Exactly solvable pieces for the spin-1 Heisenberg model on a bond-depleted body-centred cubic lattice, J = (1/2, 2/3, 1/4, 1)

Spins 1 sit on an infinite body-centred cubic lattice with 1/6 of its bonds removed. Its 3D cell has six sites (A1, A2, B, C1, C2, D), and C1(1,0,0) is C1 shifted by (1,0,0) cells. Each cell's 20 bonds form four symmetry classes:
class 1, J₁ = 1/2: A1–C1, A1–C1(1,0,0), A1–C1(0,1,0), A1–C1(1,1,0), A2–C2, A2–C2(−1,0,0), A2–C2(0,−1,0), A2–C2(−1,−1,0) (making sheets)
class 2, J₂ = 2/3: B–D, B–D(1,0,0), B–D(0,1,0), B–D(1,1,0) (making sheets)
class 3, J₃ = 1/4: A1–C2, A1–C2(−1,0,0), A2–C1, A2–C1(1,0,0) (making chains)
class 4, J₄ = 1: A1–B(0,0,−1), A1–B(−1,0,−1), A2–B, A2–B(−1,0,0) (making one-dimensional strands)
H = Σ J Sᵢ·Sⱼ counts each bond once, with ħ = 1. Bound the ground-state energy per site, e.

Decimal bounds are rounded outwards (lower ones down, upper ones up). Gaps and percentages come from the printed numbers.

Let cₖ be the mean of ⟨S·S⟩ over class k. The classes have 4/3, 2/3, 2/3 and 2/3 bonds per site, so e = (2/3)c₁ + (4/9)c₂ + (1/6)c₃ + (2/3)c₄. An operator inequality on a small piece, averaged over its symmetry copies, constrains c₁, c₂, c₃ and c₄ in any state. Minimizing e under such constraints gives a lower bound. A piece's sites are numbered as listed, and a sum of spins shares its letter with its quantum number.

Single bonds allow −2 ≤ c₁, c₂, c₃, c₄ ≤ 1, so e ≥ −35/9, with the optimum c = (−2, −2, −2, −2).

Stars.
(a) On the six-arm star {A1, C1, C2, C1(1,0,0), C1(0,1,0), C2(−1,0,0), C1(1,1,0)}, K = S₂+…+S₇ and T = S₁+K give S₁·K = (1/2)T(T+1) − (1/2)K(K+1) − 1, with minimum −7 at (K, T) = (6, 5) (next −6 at (5, 4), then −5 at (4, 3)). Its bonds 1–2, 1–4, 1–5, 1–7 (class 1) and 1–3, 1–6 (class 3) give 4c₁ + 2c₃ ≥ −7, which the last optimum's −12 violates.
(b) The six-arm star {A1, C1, B(0,0,−1), C1(1,0,0), C1(0,1,0), B(−1,0,−1), C1(1,1,0)} has the levels of (a). Its bonds 1–2, 1–4, 1–5, 1–7 (class 1) and 1–3, 1–6 (class 4) give 4c₁ + 2c₄ ≥ −7, which the last optimum's −12 violates.
(c) On the eight-arm star {B, A2, D, A1(0,0,1), A2(1,0,0), D(1,0,0), D(0,1,0), A1(1,0,1), D(1,1,0)}, K = S₂+…+S₉ and T = S₁+K give S₁·K = (1/2)T(T+1) − (1/2)K(K+1) − 1, with minimum −9 at (K, T) = (8, 7) (next −8 at (7, 6), then −7 at (6, 5)). Its bonds 1–3, 1–6, 1–7, 1–9 (class 2) and 1–2, 1–4, 1–5, 1–8 (class 4) give 4c₂ + 4c₄ ≥ −9, which the last optimum's −16 violates.
(d) The eight-arm star {A1, C1, C2, B(0,0,−1), C1(1,0,0), C1(0,1,0), C2(−1,0,0), B(−1,0,−1), C1(1,1,0)} has the levels of (c). Its bonds 1–2, 1–5, 1–6, 1–9 (class 1), 1–3, 1–7 (class 3) and 1–4, 1–8 (class 4) give 4c₁ + 2c₃ + 2c₄ ≥ −9, which the last optimum's −16 violates.
By (a), (b), (c) and (d), e = (1/18)(4c₁ + 2c₃) + (1/12)(4c₁ + 2c₄) + (1/9)(4c₂ + 4c₄) + (1/36)(4c₁ + 2c₃ + 2c₄) ≥ −7/18 − 7/12 − 1 − 1/4 = −20/9, now at c = (−5/4, −5/4, −1, −1).

Complete multipartite pieces.
(e) On the complete bipartite graph of 2 + 3 sites {A1, A1(1,0,0), B(0,0,−1), C1(1,0,0), C1(1,1,0)}, K = S₁+S₂, L = S₃+S₄+S₅ and T = K+L give K·L = (1/2)T(T+1) − (1/2)L(L+1) − (1/2)K(K+1), with minimum −8 at (K, L, T) = (2, 3, 1) (next −6 at (2, 2, 0) and (2, 3, 2)). Its bonds 1–4, 1–5, 2–4, 2–5 (class 1) and 1–3, 2–3 (class 4) give 4c₁ + 2c₄ ≥ −8, which the last optimum's −7 satisfies.
They gain nothing, as c = (−5/4, −5/4, −1, −1) still satisfies all 13 inequalities kept for these pieces. The others aren't listed here.

Trial states give upper bounds.
Put B, C1 and C2 down and A1, A2 and D up in every cell. Then 8 of 8, 4 of 4, 4 of 4 and 4 of 4 bonds are antiparallel, so c = (−1, −1, −1, −1) and e ≤ −35/18 < −1.9444.
On each antiparallel bond of class 1, 2 or 4, with i up and j down, now apply exp(−2iθ SˣᵢSʸⱼ), and write s = sin θ, u = cos θ. These gates commute, and a partner of spin S shortens a site's mean spin by u^(2S). Summing 2S over a site's partners gives m = 12 (A1, A2), 16 (B) and 8 (C1, C2, D). With g = uᵐ⁻¹, a gated bond's ⟨S·S⟩ is multiplied by gᵢgⱼ + s(gᵢ + gⱼ), and any other's by u^(2S) for each partner that its ends don't share:
  c₁ = −u¹⁸ − su⁷ − su¹¹
  c₂ = −u²² − su⁷ − su¹⁵
  c₃ = −u²⁰
  c₄ = −u²⁶ − su¹¹ − su¹⁵
At s = 0.08, c ≈ (−1.0993, −1.0863, −0.9378, −1.0734) and e ≤ −2.0875.

Each row keeps the pieces above it, except in the last column. Gaps run from the exact fractions above to the −2.0875 of the gated state, relative to its magnitude.
pieces added | inequalities kept for these pieces (the strongest for each left side) | e ≥ | gap | e ≥ from these and single bonds
single bonds | 8 | −3.8889 | 86% | −3.8889
stars | 24 | −2.2223 | 6.5% | −2.2223
complete multipartite pieces | 13 | −2.2223 | 6.5% | −2.5000
The last column also rests on:
  4c₂ + 2c₄ ≥ −8, from equal weights on the complete bipartite graph of 2 + 3 sites {B, B(1,0,0), A2(1,0,0), D(1,0,0), D(1,1,0)}
  4c₁ + 4c₃ ≥ −10, from equal weights on the complete bipartite graph of 2 + 4 sites {A1, A2, C1, C2, C1(1,0,0), C2(−1,0,0)}
  4c₂ + 4c₄ ≥ −10, from equal weights on the complete bipartite graph of 2 + 4 sites {B, B(1,0,0), A2(1,0,0), D(1,0,0), A1(1,0,1), D(1,1,0)}
  for complete multipartite pieces, e = (1/8)(4c₁ + 2c₄) + (1/72)(4c₂ + 2c₄) + (1/24)(4c₁ + 4c₃) + (7/72)(4c₂ + 4c₄) ≥ −1 − 1/9 − 5/12 − 35/36 = −5/2
Of the inequalities kept in all rows together, 29 aren't printed above, as no bound in the table needs them.

So −2.2223 ≤ e ≤ −2.0875. The gated state leaves slack 0.7272 in (a), 0.4560 in (b), 0.3612 in (c) and 0.5804 in (d). Multiplied by 1/18, 1/12, 1/9 and 1/36, that is 30%, 28%, 30% and 12% of the gap of 0.1348. With e ≤ −2.0875, single bonds and the lettered inequalities force −1.719 ≤ c₁ ≤ −0.679; c₂ ≤ −0.196; −1.809 ≤ c₃ ≤ 0.309; c₄ ≤ −0.063.

Varying J₃ alone also uses:
  2c₁ + 2c₃ ≥ −5, from equal weights on the four-arm star {A1, C1, C2, C1(1,0,0), C2(−1,0,0)}
  2c₃ + 2c₄ ≥ −5, from equal weights on the four-arm star {A1, C2, B(0,0,−1), C2(−1,0,0), B(−1,0,−1)}
  4c₂ ≥ −5, from equal weights on the four-arm star {B, D, D(1,0,0), D(0,1,0), D(1,1,0)}
The bound is then a broken line:
J₃ | optimal c | e ≥
0 to 1/2 | (−5/4, −5/4, −1, −1) | −37/18 − (2/3)J₃
1/2 to 2 | (−1, −5/4, −3/2, −1) | −17/9 − J₃